Bounds on the spin states of a tetrahedral d⁴ complex

The cluster has eight orbitals and 10 electrons, with model parameters in eV:
- ion A: orbitals xz, yz, xy, z² and x²−y² at ε = −3.4, with xz, yz and xy raised by 1; U = 4, J = 0.8
- ligand L: orbitals xz, yz and xy at ε = 0; no interaction
Each atom has Σ εᵢnᵢ + U Σ nᵢ↑nᵢ↓, plus Kanamori's (U − 5J/2)nᵢnⱼ − 2J Sᵢ·Sⱼ + J(c†ᵢ↑c†ᵢ↓cⱼ↓cⱼ↑ + h.c.) for each pair of its orbitals. The hopping −t Σσ (c†ᵢσ cⱼσ + h.c.) has t = 1.2 for A(xz)–L(xz), A(yz)–L(yz) and A(xy)–L(xy). Ligand orbitals are named after the d orbitals whose symmetry they share.

E(S) is this finite model's lowest energy with total spin S, measured from −2 eV, the rounded minimum without hopping. Which spin is lowest, and how much of the Hilbert space does a proof need?

Bounds are rounded outwards (lower ones down, upper ones up, after a tiny safety margin that can shift even round values). Differences and percentages come from the printed numbers.

Write n(s) for an atom with n electrons and spin s. The atomic multiplets used below are
- A: 4(2) at −2; 4(1) at 0.6 and 2.2; 4(0) at 1.540 and 3.719; 5(5/2) at 2; 5(3/2) at 5.519, 6, 7.6 and 8.081; 5(1/2) at 7.315, 7.919 and 9.713; 6(1) at 14.8
- L: 0 for any filling

Sort the states of spin S into classes by the multiplet on each atom. If a state's parts have lengths xₖ, then ⟨H⟩ ≥ Σ fₖxₖ² − 2Σ τₖₗxₖxₗ, where fₖ is class k's atomic energy and τₖₗ, for l < k, is the norm of the hopping between two classes. So this comparison matrix's lowest eigenvalue bounds E(S) from below. H also conserves the parity of the electron count in each of {A(xz), L(xz)}, {A(yz), L(yz)}, {A(xy), L(xy)}, A(z²) and A(x²−y²), so each parity sector can have its own matrix, and E(S) is at least the least of their bounds. Numerically a lowest state lies in (even, even, even, even, even) for S = 0, (odd, even, even, odd, even) for S = 1 and (even, odd, odd, odd, odd) for S = 2. There the matrix has 34 classes for S = 0, 29 classes for S = 1 and 12 classes for S = 2, of which the table lists the main ones.

class | A L | f | τ to earlier rows, S = 0 | τ to earlier rows, S = 1 | τ to earlier rows, S = 2 | x² at the bound, S = 2 | true weight
1 | 4(2) 6(0) | 0 | no such state | no such state | – | 0.866 | 0.873
2 | 4(1) 6(0) | 2.6 | no such state | – | no such state | – | –
3 | 4(0) 6(0) | 3.54 | – | no such state | no such state | – | –
4 | 5(5/2) 5(1/2) | 4 | no such state | no such state | 1.31 to 1 | 0.079 | 0.077
5 | 4(1) 6(0) | 4.2 | no such state | – | no such state | – | –
6 | 4(0) 6(0) | 5.719 | – | no such state | no such state | – | –
7 | 5(3/2) 5(1/2) | 7.519 | no such state | 1.90 to 2, 0.459 to 5 | no such state | – | –
8 | 5(3/2) 5(1/2) | 8 | no such state | no such state | 1.61 to 1 | 0.035 | 0.033
9 | 5(1/2) 5(1/2) | 9.315 | 2.83 to 3, 0.518 to 6 | no such state | no such state | – | –
10 | 5(3/2) 5(1/2) | 9.6 | no such state | no such state | 1.20 to 1 | 0.014 | 0.013
11 | 5(1/2) 5(1/2) | 9.919 | no such state | 1.64 to 2, 0.513 to 5 | no such state | – | –
12 | 5(3/2) 5(1/2) | 10.081 | no such state | 0.176 to 2, 1.31 to 5 | no such state | – | –
13 | 5(1/2) 5(1/2) | 11.713 | no such state | 0.730 to 2 | no such state | – | –
14 | 6(1) 4(1) | 16.8 | 2.80 to 9 | no such state | no such state | – | –
the rest | … | … | … | … | … | 0.006 | 0.004

With their entries unrounded, the whole matrices' lowest eigenvalues are at least 2.1887, 1.3961 and −0.8754. Next, keep all states below a cut in f. Alone they give an upper bound. Keeping their coupling to the rest, whose own block is replaced by floors from its comparison matrix, gives a lower bound. For S = 2 the cuts keep 3, 5, 8, 62 and 125 of 420 states. The last row is a verified diagonalization, and the others took 16 s in all.

method | E(0) | E(1) | E(2)
classes by charge alone | ≥ 2.134 | ≥ 1.251 | ≥ −1.236
classes by multiplet | ≥ 2.188 | ≥ 1.343 | ≥ −0.886
classes by multiplet and parity | ≥ 2.188 | ≥ 1.396 | ≥ −0.876
cut at 1 eV | ≥ 2.188 | ≥ 1.396 | [−0.876, 0.001]
cut at 3 eV | ≥ 2.188 | [1.396, 2.601] | [−0.876, 0.001]
cut at 6 eV | [2.188, 3.541] | [1.396, 2.601] | [−0.876, −0.393]
cut at 10 eV | [2.188, 2.381] | [1.402, 1.659] | [−0.876, −0.793]
cut at 16 eV | [2.210, 2.375] | [1.492, 1.581] | [−0.852, −0.837]
all states | [2.2256, 2.2257] | [1.5026, 1.5027] | [−0.8503, −0.8502]

For S = 2 the multiplet bound in the sector shown misses the last row's upper end by 0.0252 eV, or 3.0% of |E(2)|, which measures the gain from hopping. Making the true state's couplings between classes all negative changes nothing, so the slack comes from its parts not attaining the norms and floors. The ground state is a quintet, as the same diagonalization puts the spins not shown at or above 3.74 eV, and the triplet is 2352.8 to 2353.0 meV higher. Given its upper bound, the rows down to classes by charge alone already exclude the other spins shown.

With every hopping scaled, the bound by multiplet and parity and a Lanczos vector give these brackets.

factor | E(0) | E(1) | E(2) | width/|E(2)|
0.25 | [3.45340, 3.45357] | [2.52702, 2.52754] | [−0.05649, −0.05636] | 0.23%
0.5 | [3.1949, 3.1974] | [2.3058, 2.3137] | [−0.2244, −0.2225] | 0.85%
1.5 | [0.541, 0.749] | [−0.151, 0.270] | [−1.904, −1.801] | 5.7%
2 | [−1.788, −1.112] | [−2.263, −1.284] | [−3.252, −2.999] | 8.4%